Order of two Bloch levels at R in a simple cubic lattice with space group Pm3̄m

A particle in the infinite continuum has H = −∇² + V, with

V = 0.2 C₁ − 0.2 C₂
C₁ = cos(x + y) + cos(x − y) + cyclic
C₂ = cos 2x cos y + cos 2x cos z + cyclic

Lengths are in units of a/2π and energies of (2πħ/a)²/2m, for a cube of side a. Reciprocal vectors G = (h, j, l) have integer entries, and |G|² = h² + j² + l².

At Bloch vector k = (1/2, 1/2, 1/2), sector A is even under (x, y, z) → (−x, y, z) and (z, y, x), and odd under (x, −y, z). Sector B is even under (z, y, x) and (y, x, z), and odd under (−x, y, z). Bound their lowest levels, E_A and E_B, and Δ = E_B − E_A. “+ cyclic” adds the two images, under x → y → z → x, of all the terms before it in its sum.

Bounds are rounded outwards (lower ones down, upper ones up). Percentages and bounds on Δ come from the printed numbers.

Term by term V ≥ −(0.2×6 + 0.2×6) = −2.4, and subdividing the cell proves V ≥ v = −0.801.

Sector A has symmetrized waves of kinetic energy 0.75, 2.75, 2.75, …, of which 15 are needed.

function | kinetic energy t | mean square
f₁ = cos(x/2) sin(y/2) cos(z/2) | 0.75 | 1/8
f₂ = cos(3x/2) sin(y/2) cos(z/2) + cos(x/2) sin(y/2) cos(3z/2) | 2.75 | 1/4
f₃ = cos(x/2) sin(3y/2) cos(z/2) | 2.75 | 1/8
f₄ = cos(3x/2) sin(3y/2) cos(z/2) + cos(x/2) sin(3y/2) cos(3z/2) | 4.75 | 1/4
f₅ = cos(3x/2) sin(y/2) cos(3z/2) | 4.75 | 1/8
f₆ = cos(5x/2) sin(y/2) cos(z/2) + cos(x/2) sin(y/2) cos(5z/2) | 6.75 | 1/4
f₇ = cos(3x/2) sin(3y/2) cos(3z/2) | 6.75 | 1/8
f₈ = cos(x/2) sin(5y/2) cos(z/2) | 6.75 | 1/8
f₉ = cos(5x/2) sin(3y/2) cos(z/2) + cos(x/2) sin(3y/2) cos(5z/2) | 8.75 | 1/4
f₁₀ = cos(5x/2) sin(y/2) cos(3z/2) + cos(3x/2) sin(y/2) cos(5z/2) | 8.75 | 1/4
f₁₁ = cos(3x/2) sin(5y/2) cos(z/2) + cos(x/2) sin(5y/2) cos(3z/2) | 8.75 | 1/4
f₁₂ = cos(5x/2) sin(3y/2) cos(3z/2) + cos(3x/2) sin(3y/2) cos(5z/2) | 10.75 | 1/4
f₁₃ = cos(5x/2) sin(5y/2) cos(z/2) + cos(x/2) sin(5y/2) cos(5z/2) | 12.75 | 1/4
f₁₄ = cos(x/2) sin(7y/2) cos(z/2) | 12.75 | 1/8
f₁₅ = cos(3x/2) sin(7y/2) cos(z/2) + cos(x/2) sin(7y/2) cos(3z/2) | 14.75 | 1/4

C₁f₁ = −(1/2) f₁ + f₃ + (1/2) f₄ + (1/2) f₅
C₂f₁ = −(1/2) f₃ + (1/2) f₅ + (1/2) f₈ + (1/4) f₉ + (1/4) f₁₀ + (1/4) f₁₁
Vf₁ = −0.1 f₁ + 0.3 f₃ + 0.1 f₄ − 0.1 f₈ − 0.05 f₉ − 0.05 f₁₀ − 0.05 f₁₁
C₁f₃ = f₁ + (1/2) f₂ + (1/2) f₃ + (1/2) f₄ + (1/2) f₇ + f₈ + (1/2) f₁₁
C₂f₃ = −(1/2) f₁ + (1/4) f₄ + (1/4) f₆ + (1/2) f₇ + (1/4) f₉ + (1/4) f₁₁ + (1/4) f₁₂ + (1/4) f₁₃ + (1/2) f₁₄ + (1/4) f₁₅
Vf₃ = 0.3 f₁ + 0.1 f₂ + 0.1 f₃ + 0.05 f₄ − 0.05 f₆ + 0.2 f₈ − 0.05 f₉ + 0.05 f₁₁ − 0.05 f₁₂ − 0.05 f₁₃ − 0.1 f₁₄ − 0.05 f₁₅

So f₁ has energy θ = 0.75 − 0.1 = 0.65, and squared couplings (after normalization) w₃ = 0.3² = 0.09, w₄ = 0.1²×2 = 0.02, w₈ = 0.1² = 0.01, w₉ = 0.05²×2 = 0.005, w₁₀ = 0.05²×2 = 0.005 and w₁₁ = 0.05²×2 = 0.005. Orthogonal to f₁ and f₃, H ≥ t + v ≥ 2.75 − 0.801 = 1.949. So E = 0.5994 is a lower bound if the Schur complement of H − E on f₁ and f₃ is nonnegative. Each other function lowers that by at most the product of its couplings over t + v − E, which leaves 1/8 × [[a, b], [b, c]], with
a = 0.0506 − 0.02/3.3496 − 0.01/5.3496 − 0.015/7.3496 ≥ 0.04071
c = 2.2506 − 0.02/1.3496 − 0.005/3.3496 − 0.045/5.3496 − 0.01/7.3496 − 0.005/9.3496 − 0.015/11.3496 − 0.005/13.3496 ≥ 2.22228
|b| = |0.3 − 0.01/3.3496 + 0.02/5.3496| ≤ 0.30076
As a > 0 and ac ≥ b², E_A ≥ 0.5994. From above, f₁ + u f₃ has energy (0.65 + 0.6 u + 2.85 u²)/(1 + u²), and u = −0.13 gives E_A ≤ 0.6099.

Sector B starts at t = 0.75, 2.75, 4.75, …, of which ten are needed.

function | t | mean square
g₁ = sin(x/2) sin(y/2) sin(z/2) | 0.75 | 1/8
g₂ = sin(3x/2) sin(y/2) sin(z/2) + cyclic | 2.75 | 3/8
g₃ = sin(3x/2) sin(3y/2) sin(z/2) + cyclic | 4.75 | 3/8
g₄ = sin(5x/2) sin(y/2) sin(z/2) + cyclic | 6.75 | 3/8
g₅ = sin(3x/2) sin(3y/2) sin(3z/2) | 6.75 | 1/8
g₆ = sin(5x/2) sin(3y/2) sin(z/2) + sin(5x/2) sin(y/2) sin(3z/2) + cyclic | 8.75 | 3/4
g₇ = sin(5x/2) sin(3y/2) sin(3z/2) + cyclic | 10.75 | 3/8
g₈ = sin(7x/2) sin(y/2) sin(z/2) + cyclic | 12.75 | 3/8
g₉ = sin(5x/2) sin(5y/2) sin(z/2) + cyclic | 12.75 | 3/8
g₁₀ = sin(7x/2) sin(3y/2) sin(z/2) + sin(7x/2) sin(y/2) sin(3z/2) + cyclic | 14.75 | 3/4

C₁g₁ = (3/2) g₁ − g₂ + (1/2) g₃
C₂g₁ = (1/2) g₂ − (1/2) g₃ − (1/2) g₄ + (1/4) g₆
Vg₁ = 0.3 g₁ − 0.3 g₂ + 0.2 g₃ + 0.1 g₄ − 0.05 g₆
C₁g₂ = −3 g₁ + (3/2) g₂ − g₃ − g₄ + (3/2) g₅ + (1/2) g₆
C₂g₂ = (3/2) g₁ − g₂ + (1/2) g₃ + (1/2) g₄ − (3/2) g₅ − (1/2) g₆ + (1/2) g₇ − (1/2) g₈ + (1/2) g₉ + (1/4) g₁₀
Vg₂ = −0.9 g₁ + 0.5 g₂ − 0.3 g₃ − 0.3 g₄ + 0.6 g₅ + 0.2 g₆ − 0.1 g₇ + 0.1 g₈ − 0.1 g₉ − 0.05 g₁₀

Here θ = 0.75 + 0.3 = 1.05, and w₂ = 0.3²×3 = 0.27, w₃ = 0.2²×3 = 0.12, w₄ = 0.1²×3 = 0.03 and w₆ = 0.05²×6 = 0.015. Keeping g₁ and g₂, with E = 0.904 below 4.75 − 0.801:
a = 0.146 − 0.12/3.045 − 0.03/5.045 − 0.015/7.045 ≥ 0.0985
c = 7.038 − 0.27/3.045 − 0.63/5.045 − 0.24/7.045 − 0.03/9.045 − 0.06/11.045 − 0.015/13.045 ≥ 6.7804
|b| = |−0.9 + 0.18/3.045 + 0.09/5.045 + 0.06/7.045| ≤ 0.8146
As a > 0 and ac ≥ b², E_B ≥ 0.904. From above, g₁ + u g₂ has energy (1.05 − 1.8 u + 9.75 u²)/(1 + 3 u²), and u = 0.13 gives E_B ≤ 0.934.

So far 0.2941 ≤ Δ ≤ 0.3346, which already puts A lower. Now let P project on a sector's n functions of least kinetic energy, listed above or not. Ritz's upper bound ignores the rest. Schur's lower bound keeps the couplings to them, but lowers V to −0.801 among them. Aronszajn's lowers W = V + 0.801 ≥ 0 to WP(PWP)⁻¹PW, and also bounds the second level, which Temple's inequality needs.

sector | n | Ritz (upper) | Schur | Aronszajn | Temple | (upper − best lower)/splitting | time
A | 1 | 0.650 | 0.574 | 0.581 | 0.546 | 22% | 7 ms
A | 3 | 0.6097 | 0.5993 | 0.5996 | 0.5846 | 3.2% | 7 ms
A | 8 | 0.6028 | 0.6006 | 0.6006 | 0.5947 | 0.71% | 7 ms
A | 22 | 0.6008845 | 0.6008817 | 0.6008817 | 0.6008601 | 0.00090% | 9 ms
B | 1 | 1.05 | 0.77 | 0.82 | 0.71 | 74% | 8 ms
B | 3 | 0.9157 | 0.9124 | 0.9125 | 0.9076 | 1.0% | 7 ms
B | 7 | 0.91307 | 0.91285 | 0.91285 | 0.91203 | 0.071% | 8 ms
B | 16 | 0.91287418 | 0.91287409 | 0.91287409 | 0.91287331 | 2.9×10⁻⁵% | 9 ms

Hence 0.31198959 ≤ Δ ≤ 0.31199248, and A is lower. Among all the levels at this k (uncertified), E_A is shared by bands 1 to 3 and E_B is band 7.

First-order perturbation theory gives Δ = 0.4. Second order gives 0.65 − 0.09/2 − 0.02/4 − 0.01/6 − 0.015/8 ≈ 0.5965 for A, which is provably too low, by about 1.4% of |Δ|. For B it gives 1.05 − 0.27/2 − 0.12/4 − 0.03/6 − 0.015/8 ≈ 0.8781, which is provably too low, by about 11% of |Δ|.

Against E_B ≈ 0.9128741, at n = 7 the Ritz value, 0.9130613, is 0.0001872 too high and the Schur bound, 0.9128539, is 0.0000202 too low. The omitted part of the state has mean kinetic energy 13 and mean potential 0.41 (uncertified), where the bound assumes −0.801. Giving every omitted function the least of their kinetic energies, 12.75, makes the Schur bound 0.9128444, which multiplies its error by 1.5. Using the floor −2.4 instead makes the Schur bound 0.9128201, which multiplies its error by 2.7.